Sharing the kinetic energy among the terms of the potential √r + r⁶

In the continuum in three dimensions, H = −∇² + V(r) (ħ = 1, mass ½), with V(r) = √r + r⁶. Bound the lowest level E for ℓ = 0, ℓ = 4 and ℓ = 6 by splitting H into two one-term problems. Errors, in brackets, are relative to the kinetic energy.

Bounds are rounded outwards (lower ones down, upper ones up), and the scaled levels ε are rounded down. Errors come from the printed numbers.

Give each term a share x of T = −∇². The lowest level of a sum is at least the sum of the lowest levels, which by scaling are x^(1/5) ε for √r and x^(3/4) ε for r⁶. Each ε is the level for coefficients of unit size. It depends on λ, where the centrifugal term is (λ² − ¼)/r². Validated node counts bound ε from below. The best shares make ⟨T⟩ equal in the pieces' own ground states. Next, λ²/r² can have its own shares y, so that a piece's kinetic part is proportional to x(−d²/dr² − 1/(4r²)) + yλ²/r², and its own λ is λ√(y/x). The best y make the pieces agree on ⟨1/r²⟩ too. Moments are uncertified, as is a piece's slack, which is its energy in the true state minus its lowest level. Errors are measured from the middle of the true level's interval.

For ℓ = 0, λ = 0.5, and the true level has 5.2074 < E < 5.2075, ⟨T⟩ ≈ 3.31 and ⟨1/r²⟩ ≈ 3.84. With ε = 1.83339 and 4.33859, equal shares give 1.596 + 2.580, or E ≥ 4.17 (31%), and ⟨T⟩ ≈ 0.638 and 3.87. Shares 0.064 and 0.936 give 1.0580 + 4.1286, or E ≥ 5.186 (0.65%), with ⟨T⟩ ≈ 3.31 and 3.31, and ⟨1/r²⟩ ≈ 5.03 and 3.76. With both kinds of share:
term | x | y | own λ | ε | level | ⟨1/r²⟩ | share of slack
√r | 0.047 | 0.107 | 0.75442 | 1.96803 | 1.0677 | 3.85 | 96%
r⁶ | 0.953 | 0.893 | 0.48400 | 4.27955 | 4.1278 | 3.85 | 4%
This sums to E ≥ 5.195 (0.38%), so y removes 42% of the error. The radial function exp(−½(r/b)²) has ⟨H⟩ ≈ 1.5/b² + 1.03705√b + 13.125b⁶. At b = 0.659 that is 3.454 + 0.842 + 1.075, so E ≤ 5.38 (5.2%). The radial function exp(−½(r/b)^2.6) has ⟨H⟩ ≈ 2.230584/b² + 0.956824√b + 3.41934b⁶. At b = 0.819 that is 3.3255 + 0.8659 + 1.0319, so E ≤ 5.224 (0.50%).

For ℓ = 4, λ = 4.5, and the true level has 26.15745 < E < 26.15746, ⟨T⟩ ≈ 18.9 and ⟨1/r²⟩ ≈ 0.716. With ε = 3.21233 and 25.0415, equal shares give 2.80 + 14.89, or E ≥ 17.6 (45%), and ⟨T⟩ ≈ 1.12 and 22.3. Shares 0.0146 and 0.9854 give 1.3794 + 24.7668, or E ≥ 26.146 (0.061%), with ⟨T⟩ ≈ 18.9 and 18.9, and ⟨1/r²⟩ ≈ 0.793 and 0.715. With both kinds of share:
term | x | y | own λ | ε | level | ⟨1/r²⟩
√r | 0.0061 | 0.0174 | 7.6002 | 3.8626 | 1.39298 | 0.716
r⁶ | 0.9939 | 0.9826 | 4.4743 | 24.8771 | 24.76320 | 0.716
This sums to E ≥ 26.1561 (0.0072%), so y removes 88% of the error. The radial function r⁴ exp(−½(r/b)^2.8) has ⟨H⟩ ≈ 11.8933/b² + 1.25256√b + 24.7061b⁶. At b = 0.794 that is 18.8652 + 1.1161 + 6.1905, so E ≤ 26.172 (0.077%).

For ℓ = 6, λ = 6.5, and the true level has 40.066547 < E < 40.066548, ⟨T⟩ ≈ 29.2 and ⟨1/r²⟩ ≈ 0.572. With ε = 3.65155 and 38.8958, equal shares give 3.18 + 23.13, or E ≥ 26.3 (47%), and ⟨T⟩ ≈ 1.27 and 34.7. Shares 0.00993 and 0.99007 give 1.45167 + 38.60576, or E ≥ 40.0574 (0.031%), with ⟨T⟩ ≈ 29.2 and 29.2, and ⟨1/r²⟩ ≈ 0.617 and 0.572. With both kinds of share:
term | x | y | own λ | ε | level | ⟨1/r²⟩
√r | 0.0038 | 0.0113 | 11.209 | 4.45661 | 1.462047 | 0.572
r⁶ | 0.9962 | 0.9887 | 6.4755 | 38.7142 | 38.603812 | 0.572
This sums to E ≥ 40.06585 (0.0024%), so y removes 92% of the error. The radial function r⁶ exp(−½(r/b)^2.8) has ⟨H⟩ ≈ 17.52466/b² + 1.33078√b + 44.9097b⁶. At b = 0.774 that is 29.2528 + 1.1708 + 9.6557, so E ≤ 40.080 (0.046%).